Cutting an acyclic C₁₄H₁₆ non-Kekulé diradical into fragments: lower bounds in the Hubbard model

The molecule is C₁₄H₁₆, with the SMILES [CH2]C(=C)C=C([CH2])C(C=CC=C)=CC=C. Its 14 carbons, numbered in that order, have one π orbital each, and the 13 bonds are 1–2–3, 4–5–6, 7–8–9–10–11, 12–13–14, 2–4, 5–7 and 7–12. The Hamiltonian is H = −t Σ hᵢⱼ + U Σ nᵢ↑nᵢ↓, where hᵢⱼ = Σσ (c†ᵢσ cⱼσ + h.c.) hops along a bond. Here t = 1 and U = 6, so energies are in units of t.

We bound E₀, the lowest energy of this finite lattice model with 14 π electrons, using interacting pieces of at most six atoms.

Bounds are rounded outwards (lower ones down, upper ones up, after a tiny safety margin that can shift even round values). Gaps and percentages come from the printed numbers.

From above, the best determinant found, with Sᶻ = 1, gives −4.194 and a matrix-product state of bond dimension 200 gives E₀ ≤ −5.398, with a hopping energy of −9.85. For a lower bound, put xᵢ = nᵢ − 1 and qᵢ = xᵢ²/2. Since Σxᵢ = 0, the on-site terms equal 6Σqᵢ. If H is cut into pieces, E₀ is at least the sum of their lowest eigenvalues, each taken over all electron numbers N and spins S (Anderson's bound).

Start with the stars (an atom and its neighbours). A piece that lies inside a larger one is dropped. Each term is shared equally among those of the nine pieces that contain it. Like pieces share a row.

piece | how many | N, S | energy ≥
−(h₁₂ + h₂₃) − (1/2)h₂₄ + 6(q₁ + q₃) + 3q₂ + 2q₄ | 1 | 4, 1 | −1.2496
−(1/2)(h₂₄ + h₄₅) + 3q₂ + 2(q₄ + q₅) | 2 | 3, 1/2 | −0.5712
−(1/2)(h₄₅ + h₅₇) − h₅₆ + 2(q₄ + q₅) + 6q₆ + (3/2)q₇ | 1 | 4, 1 | −1.1307
−(1/2)(h₅₇ + h₇₈ + h₇,₁₂) + 2(q₅ + q₈ + q₁₂) + (3/2)q₇ | 1 | 4, 1 | −0.8773
−(1/2)(h₇₈ + h₈₉) + (3/2)q₇ + 2(q₈ + q₉) | 1 | 3, 1/2 | −0.6500
−(1/2)(h₇,₁₂ + h₁₂,₁₃) + (3/2)q₇ + 2q₁₂ + 3q₁₃ | 1 | 3, 1/2 | −0.6047
−(1/2)h₉,₁₀ − h₁₀,₁₁ + 2q₉ + 3q₁₀ + 6q₁₁ | 2 | 3, 1/2 | −0.8765

So E₀ ≥ −1.2496 − 2×0.5712 − 1.1307 − 0.8773 − 0.6500 − 0.6047 − 2×0.8765 = −7.4077. The pieces' ground states disagree: ⟨h₄₅⟩ is 0.68 in {4, 5, 6, 7} but 1.14 in {2, 4, 5} (the symmetry-averaged trial state has 0.69), and ⟨q₇⟩ is 0.042 in {4, 5, 6, 7} but 0.134 in {5, 7, 8, 12} (the trial state has 0.073). Moving a little of a term to the piece where it contributes the higher energy raises the sum.

The next table tunes the shares, then adds a free-electron piece that spans the whole graph (its minimum is −Σ|one-electron levels|), and then lets overlapping pieces trade terms Sᵢ·Sⱼ, xᵢxⱼ and longer hops that cancel in the sum.

pieces | how many | atoms in each | equal | tuned | free piece | trades | gap/hopping energy | seconds
bonds | 13 | 2 | −12.677 | −12.422 | −11.152 | −11.152 | 58% | 2.1
stars | 9 | 3–4 | −7.408 | −6.161 | −6.161 | −6.051 | 6.6% | 4.2
connected triples | 15 | 3 | −8.080 | −7.121 | −7.121 | −6.986 | 16% | 5.2
connected sets of four | 18 | 4 | −8.084 | −5.986 | −5.986 | −5.808 | 4.2% | 16
bonds with all their neighbours | 8 | 4–6 | −7.255 | −5.770 | −5.770 | −5.681 | 2.9% | 21

For the bonds with all their neighbours, the three steps remove 80%, 0% and 5% of the equal shares' gap.

Here is a whole certificate on the bonds with all their neighbours, with the shares from the column “tuned” rounded. A piece's slack is its mean in the trial state less its bound.

piece | copies | N, S | energy ≥ | slack
−(h₁₂ + h₂₃) − 0.93h₂₄ − 0.3h₄₅ + 6(q₁ + q₃) + 6.04q₂ + 4.31q₄ − 0.17q₅ | 1 | 5, 1/2 | −1.330 | 0.046
−0.07h₂₄ − 0.34h₄₅ − 0.42h₅₆ − 0.22h₅₇ − 0.04q₂ + 1.39q₄ + 2.49q₅ + 2.57q₆ + 0.05q₇ | 1 | 4, 1 or 6, 1 | −0.446 | 0.037
−0.36h₄₅ − 0.58h₅₆ − 0.47h₅₇ − 0.12h₇₈ − 0.16h₇,₁₂ + 0.3q₄ + 3.73q₅ + 3.43q₆ + 1.8q₇ − 0.03q₈ + 0.15q₁₂ | 1 | 6, 0 | −0.720 | 0.065
−0.31h₅₇ − 0.88h₇₈ − 0.45h₇,₁₂ − 0.56h₈₉ − 0.05q₅ + 4.41q₇ + 6.32q₈ + 0.63q₉ + 0.88q₁₂ | 1 | 5, 1/2 | −0.975 | 0.143
0.01(q₇ + q₁₂) | 1 | 2, 0 or 2, 1 | −0.001 | 0.002
−0.01h₈₉ + 0.04q₈ + 0.03q₉ | 1 | 2, 0 | −0.010 | 0.005
−0.39h₇,₁₂ − (h₁₂,₁₃ + h₁₃,₁₄) − 0.27q₇ + 4.96q₁₂ + 6(q₁₃ + q₁₄) | 1 | 4, 0 | −1.141 | 0.049
−0.43h₈₉ − (h₉,₁₀ + h₁₀,₁₁) − 0.33q₈ + 5.34q₉ + 6(q₁₀ + q₁₁) | 1 | 3, 1/2 or 5, 1/2 | −1.163 | 0.042

So E₀ ≥ −1.330 − 0.446 − 0.720 − 0.975 − 0.001 − 0.010 − 1.141 − 1.163 = −5.786. The slacks add up to 0.389, which is this certificate's gap up to rounding, and 37% of that lies in the piece on {5, 7, 8, 9, 12}. The best entry in the table of all the cuts gives −5.681 ≤ E₀ ≤ −5.398.